Temple's bound for HeH₄⁵⁺ as a piece of the face-centred cubic lattice

Nuclei 1–5, of charges 1, 2, 1, 1, 1, are fixed at (0,0,1), (1,0,0), (2,0,1), (3,0,0) and (3,1,1), in units of 3/√2. An electron in ℝ³, at distances r₁, …, r₅ from them, has H = −½Δ − 1/r₁ − 2/r₂ − 1/r₃ − 1/r₄ − 1/r₅ in atomic units. We enclose its ground energy E from a trial function's mean ⟨H⟩ and variance σ².

Bounds are rounded outwards (lower ones down, upper ones up), and gaps come from the printed numbers. Each basis's ⟨H⟩ and Eckart's numerator are rounded up, and ρ and Eckart's denominator down.

The point group is C₁, and no two sites are equivalent. The distances, which the sums use unrounded, are
site | to 1 | to 2 | to 3 | to 4 | to 5 | others' charge/distance, summed | ⟨H⟩ in its 1s orbital
1 | 0 | 3 | 4.24 | 6.71 | 6.71 | 1.20 | −1.69
2 | 3 | 0 | 3 | 4.24 | 5.20 | 1.09 | −3.09
3 | 4.24 | 3 | 0 | 3 | 3 | 1.57 | −2.06
4 | 6.71 | 4.24 | 3 | 0 | 3 | 1.29 | −1.78
5 | 6.71 | 5.20 | 3 | 3 | 0 | 1.20 | −1.69

If ρ is at most the next level, then ⟨(H−E)(H−ρ)⟩ ≥ 0, so E ≥ ⟨H⟩ − σ²/(ρ − ⟨H⟩) once ⟨H⟩ < ρ. Birman–Schwinger with N Sturmian shells on each of the 5 sites and a bounded tail certifies these floors under the first three levels:
N | lowest | second | third | time
2 | −5.56 | −3.57 | −3.56 | 20 ms
4 | −3.94 | −2.29 | −2.15 | 40 ms
6 | −3.44 | −2.16 | −1.90 | 0.2 s
8 | −3.26 | −2.13 | −1.84 | 1.5 s
9 | −3.214 | −2.122 | −1.831 | 2.8 s
So take ρ = −2.13.

As a first trial function u, add up
3e^(−0.4r₂²) + 10e^(−3r₂²).
With T = −½Δ and V = T − H, normalized u has ⟨T⟩ = 1.668, ⟨V⟩ = 4.646, ‖Tu‖² = 8.81, 2⟨Tu,Vu⟩ = 27.26 and ⟨V²⟩ = 32.04. So ⟨H⟩ is in [−2.979, −2.978] and σ² = ‖Hu‖² − ⟨H⟩² ≈ 8.81 − 27.26 + 32.04 − 8.87, from unrounded integrals, is at most 4.72, which gives E ≥ −2.979 − 4.72/0.848 ≥ −8.55.

Now give each site Gaussians with exponents 0.08×2.5ʲ, j = 0–31 for s, 1–10 for p, 1–6 for d and 2–4 for f; the interval integrals take 7.2 s. Temple uses the Ritz vector, and Lehmann's bound is Temple's maximized over the basis, which grows in j or in angular momentum, whichever gives the smaller σ². The split is the percentage of σ² within 0.06 of a site, from 0.06 to 0.6, and beyond 0.6 (uncertified).
basis | size | ⟨H⟩ | σ² ≤ | split | Temple | Lehmann | its gap/(−E)
s, j≤3 | 20 | −2.881 | 3.82 | 36/55/9 | −7.97 | −5.95 | 99%
s, j≤6 | 35 | −3.089 | 3.11 | 86/14/<1 | −6.34 | −4.90 | 58%
s, j≤10 | 55 | −3.095 | 0.643 | 98/1/1 | −3.77 | −3.64 | 18%
s, j≤15 | 80 | −3.0960 | 0.0762 | 87/1/12 | −3.175 | −3.173 | 2.5%
s, j≤20 | 105 | −3.0960 | 0.0166 | 41/6/53 | −3.114 | −3.112 | 0.52%
sp, j≤20 | 255 | −3.10071 | 0.00742 | 90/1/9 | −3.1084 | −3.1083 | 0.24%
sp, j≤25 | 280 | −3.10071 | 0.00143 | 49/3/48 | −3.1022 | −3.1021 | 0.045%
sp, j≤31 | 310 | −3.100719 | 0.000786 | 7/6/87 | −3.10153 | −3.10143 | 0.023%
spd, j≤31 | 460 | −3.100887 | 0.000170 | 27/6/67 | −3.10107 | −3.10105 | 0.0053%
spdf, j≤31 | 565 | −3.100898 | 0.000106 | 42/8/50 | −3.10101 | −3.10100 | 0.0033%
In the last row Temple's bound is 0.000106/0.971 ≈ 0.00011 under ⟨H⟩, and beats the Sturmian floor −3.214.

Raising the top exponent from 763 to 74506 divides σ² by 8.4 and lifts Temple's bound by 0.60, while the unrounded ⟨H⟩ moves by 3×10⁻⁵. A missing cusp costs variance in proportion to (charge × ψ)² at the site. The best ψ has |ψ| = 0.013 at {1}, |ψ| = 1.6 at {2}, |ψ| = 0.021 at {3}, |ψ| = 0.0021 at {4} and |ψ| = 0.00056 at {5}, which, counting every site, predicts shares of <1%, 100%, <1%, <1% and <1%; within 0.06 of the sites, the row s, j≤10 has <1%, 100%, <1%, <1% and <1%. In the row s, j≤6, Lehmann's vector cuts Temple's error, measured from −3.100898, 1.8-fold although only 59% of it is the wanted state; 31% is the last row's second Ritz state, at −2.11.

Leaving out some of the 565 functions moves the two unrounded bounds as follows:
left out | ⟨H⟩ rises by | Lehmann falls by
j>10 | 3.1×10⁻⁵ | 0.41
exponents up to 0.2 | 0.00036 | 0.00055
p | 0.0024 | 0.0031
d | 0.00015 | 0.00038
f | 1.2×10⁻⁵ | 4.9×10⁻⁵
those on {1} | 5.9×10⁻⁵ | 0.00014
those on {2} | 0.78 | 1.1
those on {3} | 0.00015 | 0.00011
those on {4} | 1.5×10⁻⁶ | 4.1×10⁻⁶
those on {5} | 2.5×10⁻⁷ | 5.7×10⁻⁷

The second level's floor from N = 2, −3.57, is under E itself and can't serve as ρ. With ρ = −2.29 from N = 4, Temple's last gap would be 0.00013 in place of 0.00011. Lehmann's method with two levels under ρ = −1.84 gives E ≥ −3.10098. Its floor for the second level, with the second Ritz value, puts that level in [−2.10829, −2.10791], which is [0.99260, 0.99307] above E. By Eckart's inequality, at most (⟨H⟩ − E)/(ρ − E) ≤ 8.2×10⁻⁵/0.970 ≤ 8.5×10⁻⁵ of the last Ritz vector's squared norm lies outside the true state. Altogether −3.10098 ≤ E ≤ −3.100898.